Which orbitals need the T2′ condition

Example 1: aminoacetonitrile, in the valence orbitals of 6-31G

Aminoacetonitrile (C₂H₄N₂, SMILES NCC#N, with its heavy atoms numbered from the left). Its nuclei are fixed at these points, in Å:
N1 −0.423 1.524 0
C2 0.644 0.533 0
C3 0.151 −0.832 0
N4 −0.331 −1.869 0
H5 −1.011 1.417 −0.82
H6 −1.011 1.417 0.82
H7 1.266 0.687 0.889
H8 1.266 0.687 −0.889
We keep 22 electrons in 20 localized RHF/6-31G valence orbitals, freeze 8 core electrons and leave out everything beyond the span of the intrinsic atomic orbitals (built on a minimal ANO-RCC basis). Filled in Hartree–Fock: 1 = sp(N1), 2 = σ(N1–C2), 3 = σ(N1–H5), 4 = σ(N1–H6), 5 = σ(C2–C3), 6 = σ(C2–H7), 7 = σ(C2–H8), 8 = σ(C3–N4), 9 = π(C3–N4), 10 = πz(C3–N4), 11 = sp(N4). Empty: 12 = σ*(N1–C2), 13 = σ*(N1–H5), 14 = σ*(N1–H6), 15 = σ*(C2–C3), 16 = σ*(C2–H7), 17 = σ*(C2–H8), 18 = σ*(C3–N4), 19 = π*(C3–N4), 20 = πz*(C3–N4).

H is the Hamiltonian in these orbitals, defined by its integrals rounded to doubles, and E₀ is its lowest singlet energy, in this finite basis and not the continuum. Energies are in millihartree, measured from the Hartree–Fock energy, rounded to −186.85387 hartree. Hartree–Fock means the solution that our iterations reach, which need not be the lowest. Bounds are proved, rounding errors included, and other numbers are only computed. The bounds are rounded outwards, and the windows between them come from the printed numbers, as do percentages. A solve can stop short of its optimum, usually by under 0.1 millihartree, so two solves of the same program can differ slightly.

A lower bound L comes from a semidefinite program that writes H − L as a sum of squares, plus terms that vanish at this electron number and spin. The P, Q and G conditions supply the squares O†O in which O is a sum of terms a_p a_q (P), of terms a†_p a†_q (Q), or of terms a†_p a_q and a constant (G). The T2′ condition supplies (C + u)†(C + u) + (C + v)(C + v)†, whose three-body parts cancel. Here C is a sum of cubic terms a†_p a_q a_r, and u and v are sums of single annihilators. We use the doublet part of T2′, in which C has spin ½ and is a sum of terms E_pq a_r, where E_pq = a†_p↑ a_q↑ + a†_p↓ a_q↓. The dual program minimizes the energy over one- and two-electron density matrices that give the vanishing terms a zero mean and no allowed square a negative one. No real state need have these relaxed density matrices. A square's mean is a quadratic form in its coefficients, so each condition says that this form's matrix has no negative eigenvalue. To write it, we normal-order the terms with respect to Hartree–Fock, and count distinct products of spin-orbital operators as orthonormal.

An upper bound comes from a trial state, for which we try two or more choices of orbitals and starting point, suggested by a rough solve with T2′, and keep the most promising. Apart from the bound, we compute the state's second-order perturbation correction, from a random sample of its terms if there are too many to sum.

A selected-CI trial state of about 1 million determinants in localized orbitals gives E₀ ≤ −270.5, and second-order perturbation theory would lower its energy by 0.39. P, Q and G give E₀ ≥ −345.3, so the window between the bounds is 74.8 wide.

The whole T2′ matrix has rows for 20³ = 8000 index triples pqr. It gives E₀ ≥ −273.4, a window of 2.9. To see which orbitals it needs, we now allow only the triples with at least two indices in a set A, and let u and v range over all orbitals. Each round tries adding each group of orbitals to A, and keeps the change that gains most. Where two tries are the same up to symmetry, we may solve just one. We stop once we have 94% of the whole matrix's gain or 70% of its triples, or when only one group is left. A group's change in occupation is the sum of |occupation − Hartree–Fock occupation| over its orbitals.
group | orbitals | change in occupation in the trial state | in the relaxed density matrices of P, Q and G
sp(N1) | 1 | 0.007 | 0.025
σ(N1–C2) | 2, 12 | 0.055 | 0.077
σ(N1–H5) | 3, 13 | 0.046 | 0.058
σ(N1–H6) | 4, 14 | 0.046 | 0.058
σ(C2–C3) | 5, 15 | 0.046 | 0.073
σ(C2–H7) | 6, 16 | 0.048 | 0.067
σ(C2–H8) | 7, 17 | 0.048 | 0.067
σ(C3–N4) | 8, 18 | 0.034 | 0.042
π(C3–N4) | 9, 19 | 0.135 | 0.173
πz(C3–N4) | 10, 20 | 0.134 | 0.167
sp(N4) | 11 | 0.010 | 0.019

Before trying a change, we find the lowest and the fifth-lowest eigenvalue of the enlarged T2′ matrix at the present relaxed density matrices, in thousandths. A negative eigenvalue is a violation, and any above −0.05 is shown as 0. We also find the excess pair energy: how much lower the relaxed density matrices put the mean of H's double excitations ij → ab, from occupied to empty orbitals, than the trial state does. It counts the excitations whose four indices would contain an allowed triple for the first time. We leave it out where it is negligible for every change, and altogether if the relaxed one-electron density matrix, with either none or all of the triples, is far from the trial state's.

Round 1, with A empty.
change | new triples | lowest eigenvalue | fifth | excess pair energy
sp(N1) | 58 | 0 | 0 | 1.7
σ(N1–C2) | 224 | −4.6 | −2.9 | 10.7
σ(N1–H5) | 224 | −4.3 | −3.0 | 4.6
σ(N1–H6) | 224 | −4.3 | −3.0 | 4.6
σ(C2–C3) | 224 | −6.6 | −3.9 | 14.4
σ(C2–H7) | 224 | −4.7 | −3.5 | 6.3
σ(C2–H8) | 224 | −4.7 | −3.5 | 6.3
σ(C3–N4) | 224 | −2.2 | −0.9 | 6.3
π(C3–N4) | 224 | −4.2 | −1.7 | 12.3
πz(C3–N4) | 224 | −4.7 | −2.5 | 12.4
sp(N4) | 58 | 0 | 0 | 1.9
Gains (here and below, from the unrounded bounds), largest first: σ(C2–C3) 1.6, σ(C2–H7) 1.6, σ(C2–H8) 1.6, σ(N1–H5) 1.2, σ(N1–H6) 1.2, σ(N1–C2) 0.99, πz(C3–N4) 0.83, π(C3–N4) 0.62, σ(C3–N4) 0.51, sp(N1) 0.00, sp(N4) 0.00.
We add σ(C2–C3), which allows 2³ + 3·2²·18 = 224 triples and gives E₀ ≥ −343.7, a window of 73.2.

Round 2, with A = {5, 15}.
change | new triples | lowest eigenvalue | fifth | excess pair energy
sp(N1) | 262 | −3.4 | −2.3 | 3.9
σ(N1–C2) | 608 | −10.8 | −8.7 | 17.3
σ(N1–H5) | 608 | −5.7 | −4.4 | 5.3
σ(N1–H6) | 608 | −5.7 | −4.4 | 5.3
σ(C2–H7) | 608 | −11.0 | −8.7 | 13.0
σ(C2–H8) | 608 | −11.0 | −8.7 | 13.0
σ(C3–N4) | 608 | −6.1 | −4.7 | 9.3
π(C3–N4) | 608 | −7.8 | −5.7 | 11.7
πz(C3–N4) | 608 | −7.7 | −5.7 | 11.6
sp(N4) | 262 | −4.6 | −2.3 | 3.3
Gains, largest first: σ(C2–H7) 7.0, σ(C2–H8) 7.0, σ(N1–C2) 6.2, σ(C3–N4) 4.8, πz(C3–N4) 4.6, π(C3–N4) 4.4, σ(N1–H5) 2.2, σ(N1–H6) 2.2, sp(N4) 1.2, sp(N1) 0.67.
We add σ(C2–H7), which allows 4³ + 3·4²·16 = 832 triples and gives E₀ ≥ −336.8, a window of 66.3.

Round 3, with A = {5, 6, 15, 16}.
change | new triples | lowest eigenvalue | fifth | excess pair energy
sp(N1) | 418 | −3.9 | −3.0 | 4.5
σ(N1–C2) | 896 | −9.1 | −7.4 | 11.7
σ(N1–H5) | 896 | −9.3 | −6.0 | 6.2
σ(N1–H6) | 896 | −7.8 | −5.7 | 5.7
σ(C2–H8) | 896 | −10.2 | −7.2 | 7.2
σ(C3–N4) | 896 | −6.4 | −4.6 | 9.3
π(C3–N4) | 896 | −8.6 | −6.4 | 12.3
πz(C3–N4) | 896 | −8.4 | −7.1 | 12.1
sp(N4) | 418 | −5.0 | −2.4 | 3.6
Gains, largest first: σ(C2–H8) 9.6, σ(N1–C2) 9.5, πz(C3–N4) 6.8, π(C3–N4) 6.4, σ(C3–N4) 5.9, σ(N1–H5) 4.0, σ(N1–H6) 3.7, sp(N1) 1.8, sp(N4) 1.6.
We add σ(C2–H8), which allows 6³ + 3·6²·14 = 1728 triples and gives E₀ ≥ −327.2, a window of 56.7.

Round 4, with A = {5–7, 15–17}.
change | new triples | lowest eigenvalue | fifth | excess pair energy
sp(N1) | 526 | −3.8 | −2.9 | 4.6
σ(N1–C2) | 1088 | −9.3 | −6.8 | 9.9
σ(N1–H5) | 1088 | −9.8 | −5.8 | 6.0
σ(N1–H6) | 1088 | −9.8 | −5.8 | 6.0
σ(C3–N4) | 1088 | −6.3 | −4.6 | 9.1
π(C3–N4) | 1088 | −9.2 | −6.8 | 12.1
πz(C3–N4) | 1088 | −8.5 | −7.2 | 11.7
sp(N4) | 526 | −5.1 | −2.5 | 3.6
Gains, largest first: σ(N1–C2) 10.5, πz(C3–N4) 8.2, π(C3–N4) 7.9, σ(C3–N4) 6.7, σ(N1–H5) 5.2, σ(N1–H6) 5.2, sp(N1) 2.6, sp(N4) 1.9.
We add σ(N1–C2), which allows 8³ + 3·8²·12 = 2816 triples and gives E₀ ≥ −316.6, a window of 46.1.

Round 5, with A = {2, 5–7, 12, 15–17}.
change | new triples | lowest eigenvalue | fifth | excess pair energy
sp(N1) | 586 | −4.0 | −3.1 | 5.7
σ(N1–H5) | 1184 | −9.0 | −7.9 | 7.8
σ(N1–H6) | 1184 | −9.0 | −7.9 | 7.8
σ(C3–N4) | 1184 | −5.6 | −4.3 | 8.9
π(C3–N4) | 1184 | −8.1 | −6.3 | 10.9
πz(C3–N4) | 1184 | −8.1 | −6.6 | 10.4
sp(N4) | 586 | −5.2 | −2.7 | 3.7
Gains, largest first: π(C3–N4) 9.2, πz(C3–N4) 8.8, σ(N1–H5) 8.7, σ(N1–H6) 8.7, σ(C3–N4) 7.5, sp(N1) 4.2, sp(N4) 2.3.
We add π(C3–N4), which allows 10³ + 3·10²·10 = 4000 triples and gives E₀ ≥ −307.4, a window of 36.9.

Round 6, with A = {2, 5–7, 9, 12, 15–17, 19}.
change | new triples | lowest eigenvalue | fifth | excess pair energy
sp(N1) | 598 | −4.0 | −3.3 | 5.0
σ(N1–H5) | 1184 | −8.8 | −7.6 | 7.3
σ(N1–H6) | 1184 | −8.8 | −7.6 | 7.3
σ(C3–N4) | 1184 | −5.3 | −3.8 | 5.3
πz(C3–N4) | 1184 | −9.0 | −6.4 | 5.8
sp(N4) | 598 | −4.8 | −3.4 | 1.8
Gains, largest first: πz(C3–N4) 9.7, σ(N1–H5) 8.8, σ(N1–H6) 8.8, σ(C3–N4) 5.8, sp(N1) 4.1, sp(N4) 2.7.
We add πz(C3–N4), which allows 12³ + 3·12²·8 = 5184 triples and gives E₀ ≥ −297.7, a window of 27.2.

Round 7, with A = {2, 5–7, 9, 10, 12, 15–17, 19, 20}.
change | new triples | lowest eigenvalue | fifth | excess pair energy
sp(N1) | 562 | −3.6 | −3.0 | 4.5
σ(N1–H5) | 1088 | −8.2 | −7.1 | 6.9
σ(N1–H6) | 1088 | −8.2 | −7.1 | 6.9
σ(C3–N4) | 1088 | −3.9 | −3.3 | 2.7
sp(N4) | 562 | −2.2 | −1.1 | 0.5
Gains, largest first: σ(N1–H5) 8.4, σ(N1–H6) 8.4, σ(C3–N4) 7.9, sp(N1) 3.8, sp(N4) 2.1.
We add σ(N1–H5), which allows 14³ + 3·14²·6 = 6272 triples and gives E₀ ≥ −289.3, a window of 18.8.

So 78% of the triples gain 56.0 of the possible 71.9, or 78%.

Example 2: azetidine with its N–H9 bond stretched to 1.15 Å, in the valence orbitals of 6-31G

The definitions and methods carry over from above, with every symbol now referring to this example.

Azetidine (C₃H₇N, SMILES C1CNC1, with its heavy atoms numbered from the left), with its N–H9 bond stretched from 1.01 to 1.15 Å. Its nuclei are fixed at these points, in Å:
C1 −0.04 1.078 0
C2 0.056 −0.036 1.051
N −0.192 −1.027 0
C4 0.056 −0.036 −1.051
H5 0.763 1.81 0
H6 −1 1.587 0
H7 −0.712 −0.047 1.827
H8 1.043 −0.098 1.524
H9 0.488 −1.954 0
H10 1.043 −0.098 −1.524
H11 −0.712 −0.047 −1.827
We keep 24 electrons in 23 localized RHF/6-31G valence orbitals, freeze 8 core electrons and leave out everything beyond the span of the intrinsic atomic orbitals (built on a minimal ANO-RCC basis). Filled in Hartree–Fock: 1 = σ(C1–C2), 2 = σ(C1–C4), 3 = σ(C1–H5), 4 = σ(C1–H6), 5 = σ(C2–N), 6 = σ(C2–H7), 7 = σ(C2–H8), 8 = sp(N), 9 = σ(N–C4), 10 = σ(N–H9), 11 = σ(C4–H10), 12 = σ(C4–H11). Empty: 13 = σ*(C1–C2), 14 = σ*(C1–C4), 15 = σ*(C1–H5), 16 = σ*(C1–H6), 17 = σ*(C2–N), 18 = σ*(C2–H7), 19 = σ*(C2–H8), 20 = σ*(N–C4), 21 = σ*(N–H9), 22 = σ*(C4–H10), 23 = σ*(C4–H11).

Energies are in millihartree, measured from the Hartree–Fock energy, rounded to −171.98088 hartree.

A selected-CI trial state of about 1 million determinants in localized orbitals gives E₀ ≤ −268.2, and second-order perturbation theory would lower its energy by 1.1. P, Q and G give E₀ ≥ −374.2, so the window between the bounds is 106.0 wide.

The whole T2′ matrix has rows for 23³ = 12167 index triples pqr. It gives E₀ ≥ −271.8, a window of 3.6. To see which orbitals it needs, we now allow only the triples with at least two indices in a set A, and let u and v range over all orbitals.
group | orbitals | change in occupation in the trial state | in the relaxed density matrices of P, Q and G
σ(C1–C2) | 1, 13 | 0.058 | 0.085
σ(C1–C4) | 2, 14 | 0.058 | 0.085
σ(C1–H5) | 3, 15 | 0.045 | 0.065
σ(C1–H6) | 4, 16 | 0.045 | 0.064
σ(C2–N) | 5, 17 | 0.061 | 0.085
σ(C2–H7) | 6, 18 | 0.046 | 0.066
σ(C2–H8) | 7, 19 | 0.046 | 0.067
sp(N) | 8 | 0.008 | 0.028
σ(N–C4) | 9, 20 | 0.061 | 0.085
σ(N–H9) | 10, 21 | 0.070 | 0.089
σ(C4–H10) | 11, 22 | 0.046 | 0.067
σ(C4–H11) | 12, 23 | 0.046 | 0.066

Round 1, with A empty.
change | new triples | lowest eigenvalue | fifth | excess pair energy
σ(C1–C2) | 260 | −5.3 | −4.0 | 12.7
σ(C1–C4) | 260 | −5.3 | −4.0 | 12.7
σ(C1–H5) | 260 | −6.2 | −3.4 | 6.2
σ(C1–H6) | 260 | −6.0 | −3.4 | 6.0
σ(C2–N) | 260 | −4.5 | −3.3 | 12.8
σ(C2–H7) | 260 | −6.3 | −3.3 | 6.6
σ(C2–H8) | 260 | −6.2 | −3.4 | 6.6
sp(N) | 67 | 0 | 0 | 2.1
σ(N–C4) | 260 | −4.5 | −3.3 | 12.8
σ(N–H9) | 260 | −5.3 | −3.4 | 6.2
σ(C4–H10) | 260 | −6.2 | −3.4 | 6.6
σ(C4–H11) | 260 | −6.3 | −3.3 | 6.6
Gains (here and below, from the unrounded bounds), largest first: σ(C1–H5) 2.0, σ(C1–H6) 1.9, σ(C2–H7) 1.9, σ(C2–H8) 1.9, σ(C4–H10) 1.9, σ(C4–H11) 1.9, σ(C1–C2) 1.5, σ(C1–C4) 1.5, σ(C2–N) 1.0, σ(N–C4) 1.0, σ(N–H9) 0.86, sp(N) 0.00.
We add σ(C1–H5), which allows 2³ + 3·2²·21 = 260 triples and gives E₀ ≥ −372.2, a window of 104.0.

Round 2, with A = {3, 15}.
change | new triples | lowest eigenvalue | fifth | excess pair energy
σ(C1–C2) | 716 | −11.8 | −8.6 | 19.2
σ(C1–C4) | 716 | −11.8 | −8.6 | 19.2
σ(C1–H6) | 716 | −11.4 | −9.1 | 12.7
σ(C2–N) | 716 | −5.6 | −4.4 | 13.8
σ(C2–H7) | 716 | −8.3 | −4.4 | 7.3
σ(C2–H8) | 716 | −8.0 | −4.6 | 7.6
sp(N) | 307 | −1.8 | −0.9 | 2.4
σ(N–C4) | 716 | −5.6 | −4.4 | 13.8
σ(N–H9) | 716 | −9.1 | −4.5 | 6.7
σ(C4–H10) | 716 | −8.0 | −4.6 | 7.6
σ(C4–H11) | 716 | −8.3 | −4.4 | 7.3
Gains, largest first: σ(C1–H6) 7.6, σ(C1–C2) 7.3, σ(C1–C4) 7.3, σ(C2–H8) 2.9, σ(C4–H10) 2.9, σ(C2–H7) 2.8, σ(C4–H11) 2.8, σ(C2–N) 1.9, σ(N–C4) 1.9, σ(N–H9) 1.4, sp(N) 0.13.
We add σ(C1–H6), which allows 4³ + 3·4²·19 = 976 triples and gives E₀ ≥ −364.6, a window of 96.4.

Round 3, with A = {3, 4, 15, 16}.
change | new triples | lowest eigenvalue | fifth | excess pair energy
σ(C1–C2) | 1076 | −10.0 | −7.4 | 13.5
σ(C1–C4) | 1076 | −10.0 | −7.4 | 13.5
σ(C2–N) | 1076 | −6.6 | −5.5 | 14.1
σ(C2–H7) | 1076 | −10.0 | −5.1 | 7.9
σ(C2–H8) | 1076 | −11.6 | −5.4 | 8.3
sp(N) | 499 | −2.3 | −1.7 | 2.6
σ(N–C4) | 1076 | −6.6 | −5.5 | 14.1
σ(N–H9) | 1076 | −11.7 | −5.0 | 7.0
σ(C4–H10) | 1076 | −11.6 | −5.4 | 8.3
σ(C4–H11) | 1076 | −10.0 | −5.1 | 7.9
Gains, largest first: σ(C1–C2) 8.4, σ(C1–C4) 8.4, σ(C2–H8) 4.0, σ(C4–H10) 4.0, σ(C2–H7) 3.8, σ(C4–H11) 3.8, σ(C2–N) 2.8, σ(N–C4) 2.8, σ(N–H9) 1.8, sp(N) 0.34.
We add σ(C1–C2), which allows 6³ + 3·6²·17 = 2052 triples and gives E₀ ≥ −356.2, a window of 88.0.

Round 4, with A = {1, 3, 4, 13, 15, 16}.
change | new triples | lowest eigenvalue | fifth | excess pair energy
σ(C1–C4) | 1340 | −11.2 | −6.8 | 10.4
σ(C2–N) | 1340 | −11.9 | −10.0 | 18.2
σ(C2–H7) | 1340 | −13.3 | −10.0 | 12.5
σ(C2–H8) | 1340 | −13.3 | −10.1 | 12.7
sp(N) | 643 | −2.4 | −1.9 | 2.9
σ(N–C4) | 1340 | −7.9 | −6.1 | 14.2
σ(N–H9) | 1340 | −13.1 | −5.9 | 7.5
σ(C4–H10) | 1340 | −11.9 | −6.1 | 8.0
σ(C4–H11) | 1340 | −11.1 | −5.8 | 7.9
Gains, largest first: σ(C1–C4) 9.7, σ(C2–H7) 9.1, σ(C2–H8) 9.1, σ(C2–N) 8.5, σ(N–C4) 5.0, σ(C4–H10) 5.0, σ(C4–H11) 5.0, σ(N–H9) 3.2, sp(N) 0.78.
We add σ(C1–C4), which allows 8³ + 3·8²·15 = 3392 triples and gives E₀ ≥ −346.5, a window of 78.3.

Round 5, with A = {1–4, 13–16}.
change | new triples | lowest eigenvalue | fifth | excess pair energy
σ(C2–N) | 1508 | −11.6 | −9.7 | 17.8
σ(C2–H7) | 1508 | −13.2 | −9.8 | 12.1
σ(C2–H8) | 1508 | −13.1 | −9.9 | 12.2
sp(N) | 739 | −2.9 | −2.3 | 3.0
σ(N–C4) | 1508 | −11.6 | −9.7 | 17.8
σ(N–H9) | 1508 | −12.6 | −6.3 | 7.7
σ(C4–H10) | 1508 | −13.1 | −9.9 | 12.2
σ(C4–H11) | 1508 | −13.2 | −9.8 | 12.1
Gains, largest first: σ(C2–N) 10.3, σ(N–C4) 10.3, σ(C2–H7) 9.8, σ(C4–H11) 9.8, σ(C2–H8) 9.7, σ(C4–H10) 9.7, σ(N–H9) 4.6, sp(N) 1.4.
We add σ(C2–N), which allows 10³ + 3·10²·13 = 4900 triples and gives E₀ ≥ −336.2, a window of 68.0.

Round 6, with A = {1–5, 13–17}.
change | new triples | lowest eigenvalue | fifth | excess pair energy
σ(C2–H7) | 1580 | −10.4 | −7.6 | 6.1
σ(C2–H8) | 1580 | −10.5 | −7.8 | 6.1
sp(N) | 787 | −5.0 | −3.8 | 6.5
σ(N–C4) | 1580 | −11.8 | −10.1 | 20.2
σ(N–H9) | 1580 | −13.1 | −9.8 | 10.6
σ(C4–H10) | 1580 | −13.2 | −10.4 | 12.2
σ(C4–H11) | 1580 | −13.5 | −10.4 | 12.4
Gains, largest first: σ(N–C4) 14.3, σ(C2–H7) 11.3, σ(C2–H8) 11.2, σ(C4–H11) 11.0, σ(C4–H10) 10.7, σ(N–H9) 9.3, sp(N) 3.5.
We add σ(N–C4), which allows 12³ + 3·12²·11 = 6480 triples and gives E₀ ≥ −321.9, a window of 53.7.

Round 7, with A = {1–5, 9, 13–17, 20}.
change | new triples | lowest eigenvalue | fifth | excess pair energy
σ(C2–H7) | 1556 | −10.2 | −7.2 | 5.6
σ(C2–H8) | 1556 | −10.4 | −7.7 | 5.7
sp(N) | 787 | −4.6 | −3.3 | 3.3
σ(N–H9) | 1556 | −12.1 | −8.0 | 5.8
σ(C4–H10) | 1556 | −10.4 | −7.7 | 5.7
σ(C4–H11) | 1556 | −10.2 | −7.2 | 5.6
Gains, largest first: σ(C2–H8) 11.7, σ(C4–H10) 11.7, σ(C2–H7) 11.6, σ(C4–H11) 11.6, σ(N–H9) 11.3, sp(N) 4.7.
We add σ(C2–H8), which allows 14³ + 3·14²·9 = 8036 triples and gives E₀ ≥ −310.2, a window of 42.0.

Round 8, with A = {1–5, 7, 9, 13–17, 19, 20}.
change | new triples | lowest eigenvalue | fifth | excess pair energy
σ(C2–H7) | 1436 | −7.5 | −5.5 | 2.8
sp(N) | 739 | −4.3 | −2.9 | 2.8
σ(N–H9) | 1436 | −11.7 | −7.2 | 5.0
σ(C4–H10) | 1436 | −10.0 | −7.4 | 5.5
σ(C4–H11) | 1436 | −10.0 | −7.0 | 5.4
Gains, largest first: σ(C4–H10) 11.5, σ(C4–H11) 11.4, σ(N–H9) 11.1, σ(C2–H7) 9.4, sp(N) 4.7.
We add σ(C4–H10), which allows 16³ + 3·16²·7 = 9472 triples and gives E₀ ≥ −298.7, a window of 30.5.

So 78% of the triples gain 75.5 of the possible 102.4, or 74%.

Example 3: the molecule C₃H₆N₂ (SMILES C#CNCN), in the valence orbitals of 6-31G

The definitions and methods carry over from above, with every symbol now referring to this example.

The molecule C₃H₆N₂ (SMILES C#CNCN, with its heavy atoms numbered from the left). Its nuclei are fixed at these points, in Å:
C1 −0.078 −0.501 −2.2
C2 0.078 0.172 −1.219
N3 0.212 0.887 −0.091
C4 −0.432 0.375 1.11
N5 0.128 −0.824 1.69
H6 −0.245 −0.996 −3.106
H7 1.151 1.238 0.056
H8 −1.477 0.167 0.86
H9 −0.394 1.167 1.864
H10 0.072 −1.598 1.037
H11 1.102 −0.693 1.945
We keep 28 electrons in 26 localized RHF/6-31G valence orbitals, freeze 10 core electrons and leave out everything beyond the span of the intrinsic atomic orbitals (built on a minimal ANO-RCC basis). Filled in Hartree–Fock: 1 = σ(C1–C2), 2 = π(C1–C2), 3 = π′(C1–C2), 4 = σ(C1–H6), 5 = σ(C2–N3), 6 = sp(N3), 7 = σ(N3–C4), 8 = σ(N3–H7), 9 = σ(C4–N5), 10 = σ(C4–H8), 11 = σ(C4–H9), 12 = sp(N5), 13 = σ(N5–H10), 14 = σ(N5–H11). Empty: 15 = σ*(C1–C2), 16 = π*(C1–C2), 17 = π*′(C1–C2), 18 = σ*(C1–H6), 19 = σ*(C2–N3), 20 = σ*(N3–C4), 21 = σ*(N3–H7), 22 = σ*(C4–N5), 23 = σ*(C4–H8), 24 = σ*(C4–H9), 25 = σ*(N5–H10), 26 = σ*(N5–H11).

Energies are in millihartree, measured from the Hartree–Fock energy, rounded to −225.80679 hartree.

A selected-CI trial state of about 1 million determinants in localized orbitals gives E₀ ≤ −327.1, and second-order perturbation theory would lower its energy by 2.0. P, Q and G give E₀ ≥ −433.7, so the window between the bounds is 106.6 wide.

The whole T2′ matrix has rows for 26³ = 17576 index triples pqr. It gives E₀ ≥ −332.3, a window of 5.2. To see which orbitals it needs, we now allow only the triples with at least two indices in a set A, and let u and v range over all orbitals. Each round tries adding each group of orbitals to A, and also loosening the rule so that a triple needs one index fewer in A, and keeps the change that gains most per new triple.
group | orbitals | change in occupation in the trial state | in the relaxed density matrices of P, Q and G
σ(C1–C2) | 1, 15 | 0.033 | 0.044
π(C1–C2) | 2, 3, 16, 17 | 0.255 | 0.340
σ(C1–H6) | 4, 18 | 0.040 | 0.056
σ(C2–N3) | 5, 19 | 0.046 | 0.069
sp(N3) | 6 | 0.013 | 0.038
σ(N3–C4) | 7, 20 | 0.052 | 0.078
σ(N3–H7) | 8, 21 | 0.046 | 0.066
σ(C4–N5) | 9, 22 | 0.051 | 0.073
C4–H bonds | 10, 11, 23, 24 | 0.092 | 0.131
sp(N5) | 12 | 0.007 | 0.023
N5–H bonds | 13, 14, 25, 26 | 0.091 | 0.118

We start with π(C1–C2), where the trial state changes the occupations most. That allows 4³ + 3·4²·22 = 1120 triples and gives E₀ ≥ −428.0, a window of 100.9.

Round 1, with A = {2, 3, 16, 17}.
change | new triples | lowest eigenvalue | fifth | excess pair energy
σ(C1–C2) | 1256 | −7.5 | −5.1 | 5.4
σ(C1–H6) | 1256 | −7.8 | −6.4 | 4.1
σ(C2–N3) | 1256 | −10.2 | −7.5 | 13.0
sp(N3) | 580 | −6.5 | −4.6 | 7.0
σ(N3–C4) | 1256 | −9.1 | −7.5 | 16.3
σ(N3–H7) | 1256 | −12.2 | −7.4 | 9.6
σ(C4–N5) | 1256 | −5.9 | −5.4 | 11.7
C4–H bonds | 2848 | −15.3 | −13.3 | 20.6
sp(N5) | 580 | −3.6 | −1.7 | 2.0
N5–H bonds | 2848 | −14.0 | −10.6 | 14.9
looser rule | 5808 | −26.4 | −15.4 | 11.3
Gains (here and below, from the unrounded bounds), largest first: looser rule 19.2, C4–H bonds 11.1, σ(C2–N3) 8.6, N5–H bonds 8.1, σ(C1–H6) 7.6, σ(C1–C2) 7.1, σ(N3–H7) 5.7, σ(N3–C4) 5.1, sp(N3) 3.4, σ(C4–N5) 2.2, sp(N5) 0.20.
We add σ(C2–N3), which allows 6³ + 3·6²·20 = 2376 triples and gives E₀ ≥ −419.4, a window of 92.3.

Round 2, with A = {2, 3, 5, 16, 17, 19}.
change | new triples | lowest eigenvalue | fifth | excess pair energy
σ(C1–C2) | 1592 | −7.8 | −5.3 | 4.7
σ(C1–H6) | 1592 | −8.9 | −6.5 | 4.2
sp(N3) | 760 | −5.5 | −4.1 | 6.4
σ(N3–C4) | 1592 | −11.7 | −8.9 | 17.3
σ(N3–H7) | 1592 | −12.1 | −9.1 | 10.8
σ(C4–N5) | 1592 | −7.3 | −6.1 | 12.2
C4–H bonds | 3424 | −17.7 | −15.7 | 21.4
sp(N5) | 760 | −3.1 | −2.4 | 2.2
N5–H bonds | 3424 | −16.0 | −11.6 | 15.0
looser rule | 7200 | −23.2 | −17.1 | 12.3
Gains, largest first: looser rule 26.9, C4–H bonds 13.9, σ(N3–C4) 11.0, σ(N3–H7) 10.4, σ(C1–C2) 9.8, σ(C1–H6) 9.1, N5–H bonds 9.0, sp(N3) 4.3, σ(C4–N5) 3.7, sp(N5) 0.60.
We add σ(N3–C4), which allows 8³ + 3·8²·18 = 3968 triples and gives E₀ ≥ −408.4, a window of 81.3.

Round 3, with A = {2, 3, 5, 7, 16, 17, 19, 20}.
change | new triples | lowest eigenvalue | fifth | excess pair energy
σ(C1–C2) | 1832 | −7.8 | −5.5 | 4.3
σ(C1–H6) | 1832 | −9.0 | −6.7 | 3.9
sp(N3) | 892 | −5.3 | −3.9 | 3.7
σ(N3–H7) | 1832 | −10.8 | −7.8 | 5.9
σ(C4–N5) | 1832 | −11.5 | −8.8 | 17.4
C4–H bonds | 3808 | −20.7 | −15.8 | 19.5
sp(N5) | 892 | −4.4 | −3.5 | 4.6
N5–H bonds | 3808 | −16.9 | −13.3 | 16.2
looser rule | 7776 | −19.6 | −16.6 | 15.9
Gains, largest first: looser rule 33.4, C4–H bonds 19.4, σ(N3–H7) 11.8, N5–H bonds 11.3, σ(C1–C2) 10.0, σ(C4–N5) 9.2, σ(C1–H6) 9.1, sp(N3) 5.1, sp(N5) 1.8.
We add σ(N3–H7), which allows 10³ + 3·10²·16 = 5800 triples and gives E₀ ≥ −396.6, a window of 69.5.

Round 4, with A = {2, 3, 5, 7, 8, 16, 17, 19–21}.
change | new triples | lowest eigenvalue | fifth | excess pair energy
σ(C1–C2) | 1976 | −7.3 | −5.2 | 3.9
σ(C1–H6) | 1976 | −8.5 | −6.3 | 3.5
sp(N3) | 976 | −4.0 | −2.8 | 2.1
σ(C4–N5) | 1976 | −11.6 | −8.7 | 16.8
C4–H bonds | 4000 | −20.3 | −15.5 | 18.5
sp(N5) | 976 | −4.4 | −3.5 | 4.3
N5–H bonds | 4000 | −16.6 | −13.2 | 16.0
looser rule | 7680 | −17.7 | −14.5 | 13.5
Gains, largest first: looser rule 27.0, C4–H bonds 19.6, N5–H bonds 11.9, σ(C4–N5) 10.3, σ(C1–C2) 9.2, σ(C1–H6) 8.8, sp(N3) 4.5, sp(N5) 1.9.
We add σ(C4–N5), which allows 12³ + 3·12²·14 = 7776 triples and gives E₀ ≥ −386.4, a window of 59.3.

Round 5, with A = {2, 3, 5, 7–9, 16, 17, 19–22}.
change | new triples | lowest eigenvalue | fifth | excess pair energy
σ(C1–C2) | 2024 | −7.3 | −5.1 | 3.9
σ(C1–H6) | 2024 | −8.4 | −6.2 | 3.4
sp(N3) | 1012 | −4.0 | −2.7 | 1.3
C4–H bonds | 4000 | −15.5 | −11.1 | 10.5
sp(N5) | 1012 | −4.5 | −3.5 | 5.6
N5–H bonds | 4000 | −16.1 | −12.4 | 13.5
looser rule | 7056 | −13.2 | −11.5 | 11.1
Gains, largest first: looser rule 33.5, C4–H bonds 20.8, N5–H bonds 16.6, σ(C1–C2) 9.1, σ(C1–H6) 8.7, sp(N3) 4.1, sp(N5) 3.4.
We add C4–H bonds, which allows 16³ + 3·16²·10 = 11776 triples and gives E₀ ≥ −365.6, a window of 38.5.

Round 6, with A = {2, 3, 5, 7–11, 16, 17, 19–24}.
change | new triples | lowest eigenvalue | fifth | excess pair energy
σ(C1–C2) | 1832 | −6.5 | −4.4 | 3.7
σ(C1–H6) | 1832 | −7.3 | −5.6 | 3.1
sp(N3) | 940 | −3.7 | −1.8 | 0.7
sp(N5) | 940 | −3.5 | −2.8 | 4.4
N5–H bonds | 3424 | −12.5 | −9.9 | 10.3
looser rule | 4800 | −8.0 | −6.9 | 6.2
Gains, largest first: looser rule 21.2, N5–H bonds 15.8, σ(C1–C2) 8.7, σ(C1–H6) 8.6, sp(N5) 3.7, sp(N3) 3.4.
We add σ(C1–C2), which allows 18³ + 3·18²·8 = 13608 triples and gives E₀ ≥ −356.9, a window of 29.8.

So 77% of the triples gain 76.8 of the possible 101.4, or 76%.